Six-state clock model on the triangular lattice, with J₁, J₂, J₃ and J₄

The infinite triangular lattice consists of the integer points (x, y), with metric R² = x² + xy + y². Each site has an angle φ that is a multiple of 60°, and H = Σ 2J cos(φᵢ − φⱼ), counting each pair once, with couplings labelled by symmetry class.

class | R² | example | pairs per site
1 | 1 | (0,0) to (1,0) | 3
2 | 3 | (0,0) to (1,1) | 3
3 | 4 | (0,0) to (2,0) | 3
4 | 7 | (0,0) to (2,1) | 6

Bound the ground-state energy per site, E₀, for (J₁, J₂, J₃, J₄) = (5, −2, 1, 2) and (4, 2, −1, −1).

With spatial averages C = ⟨2cos(φᵢ − φⱼ)⟩, the energy per site is E = 3J₁C₁ + 3J₂C₂ + 3J₃C₃ + 6J₄C₄. An inequality that holds in every state of a small cluster can be averaged over all the cluster's symmetry images. That makes it a linear constraint on these moments in any configuration, periodic or not. Below, a, b, c, … are the values on a cluster's sites, in order, and brackets give the classes of their pairs. Each step adds a constraint that the last optimum violates, and minimizes E again. The steps were picked from a wider search, with the final certificate known.

For (5, −2, 1, 2), E = 15C₁ − 6C₂ + 3C₃ + 12C₄. Term by term, E ≥ −72 at the moments (C₁, C₂, C₃, C₄) = (−2, 2, −2, −2).
On the equilateral triangle a (0,0), b (1,0), c (0,1) [all pairs in class 1], with [ab] for 2cos(a − b), [ab] + [ac] + [bc] ≥ −3 in all 6³ states, so L₁ = 1 + C₁ ≥ 0. It was −1 at the last optimum; now linear programming gives E ≥ −57 at (−1, 2, −2, −2).
On the equilateral triangle a (3,0), b (0,1), c (1,3) [all pairs in class 4], [ab] + [ac] + [bc] ≥ −3 in all 6³ states, so L₂ = 1 + C₄ ≥ 0. It was −1; now E ≥ −45 at (−1, 2, −2, −1).
On (0,0), (2,0), (0,2) [all pairs in class 3], [ab] + [ac] + [bc] ≥ −3 in all 6³ states, so L₃ = 1 + C₃ ≥ 0. It was −1; now E ≥ −42 at (−1, 2, −1, −1).
The certificate is E + 42 = 15L₁ + 12L₂ + 3L₃ + 6(2 − C₂), in which no term is negative. From above, a search of periodic cells suggests φ = 300° where x − y ≡ 0 mod 3; φ = 180° for 1; otherwise φ = 60° (3-site √3×√3 cell). Per cell 2cos(φᵢ − φⱼ) sums to −9 over 9, 18 over 9, −9 over 9 and −18 over 18 pairs, which matches the optimum, so E₀ = −42.
Relative to the ordering energy (a uniformly random configuration’s energy minus this one’s), 42, the gap went 71%, 36%, 7.1%, 0, and dropping one constraint reopens it to 36% (L₁), 29% (L₂) or 7.1% (L₃). For general couplings the multipliers are 3J₁ on L₁, 6J₄ on L₂, 3J₃ on L₃ and −3J₂ on (2 − C₂). Varying J₄ alone, the proof holds for J₄ ≥ 0.

For (4, 2, −1, −1), E = 12C₁ + 6C₂ − 3C₃ − 6C₄. With L₁ to L₃, E ≥ −42 at (−1, −2, 2, 2).
On a (1,0), b (3,0), c (0,1), d (0,2), e (2,2), add these lines, whose means follow the arrows:
  4([ac] + [cd]) → 8C₁
  4[ad] + 2[be] → 6C₂
  −3([ab] + [de]) → −6C₃
  −3([ae] + [bc] + [bd] + [ce]) → −12C₄
Over 6⁵ states the least sum is −16, so L₄ = 8 + 4C₁ + 3C₂ − 3C₃ − 6C₄ ≥ 0. It was −20; now E ≥ −22 at (−1, −2, 4/3, −1).
On the centred hexagon a (1,0), b (2,0), c (0,1), d (1,1), e (2,1), f (0,2), g (1,2), add:
  5([ad] + [bd] + [cd] + [de] + [df] + [dg]) + 2([ab] + [ac] + [be] + [cf] + [eg] + [fg]) → 42C₁
  2([ae] + [af] + [bc] + [bg] + [cg] + [ef]) → 12C₂
  2([ag] + [bf] + [ce]) → 6C₃
Over 6⁷ states the least sum is −24, so L₅ = 4 + 7C₁ + 2C₂ + C₃ ≥ 0. It was −17/3; now E ≥ −114/7 at (−2/7, −2, 2, −6/7).
On the sites of L₄, add:
  [ac] + [cd] → 2C₁
  2([ad] + [be]) → 4C₂
  −2([ab] + [de]) → −4C₃
  −([bc] + [ce]) − 2([ae] + [bd]) → −6C₄
Over 6⁵ states the least sum is −8, so L₆ = 4 + C₁ + 2C₂ − 2C₃ − 3C₄ ≥ 0. It was −12/7; now E ≥ −162/11 at (−10/11, 2/11, 2, −2/11).
On a (2,−1), b (0,0), c (2,0), d (0,1), e (2,1), f (0,2), add:
  7([ac] + [bd] + [ce] + [df]) → 28C₁
  −4([ab] + [ef]) − 12[cd] → −20C₂
  4([ae] + [bf]) − 7([ad] + [bc] + [cf] + [de]) → −20C₃
  −4([af] + [be]) → −8C₄
Over 6⁶ states the least sum is −40, so L₇ = 10 + 7C₁ − 5C₂ − 5C₃ − 2C₄ ≥ 0. It was −76/11; now E ≥ −1278/91 at (−62/91, −18/91, 106/91, 18/91).
The certificate is E + 1278/91 = (3/91)L₄ + (121/91)L₅ + (170/91)L₆ + (9/91)L₇. Take φ = 180° where y ≡ 0 mod 2; otherwise φ = 0° (2-site cell). Per cell 2cos(φᵢ − φⱼ) sums to −4 over 6, −4 over 6, 12 over 6 and −8 over 12 pairs, and the moments are (−2/3, −2/3, 2, −2/3), so −1278/91 ≤ E₀ ≤ −14. The gap, (3/91)·(4/3) = 4/91, comes from L₄ = 4/3. The search did not close it.
Relative to the ordering energy, 14, the gap went 200%, 57%, 16%, 5.2%, 0.31%, and dropping one constraint widens it to 0.97% (L₄), 57% (L₅), 16% (L₆) or 5.2% (L₇). The simpler choice of φ = 0° everywhere has moments (2, 2, 2, 2), so the certificate's nonzero terms are L₄ = 4 and L₅ = 24, and it lies (3/91)·4 + (121/91)·24 = 2916/91 above the lower bound.

The searches whose results were kept took 0.3 s.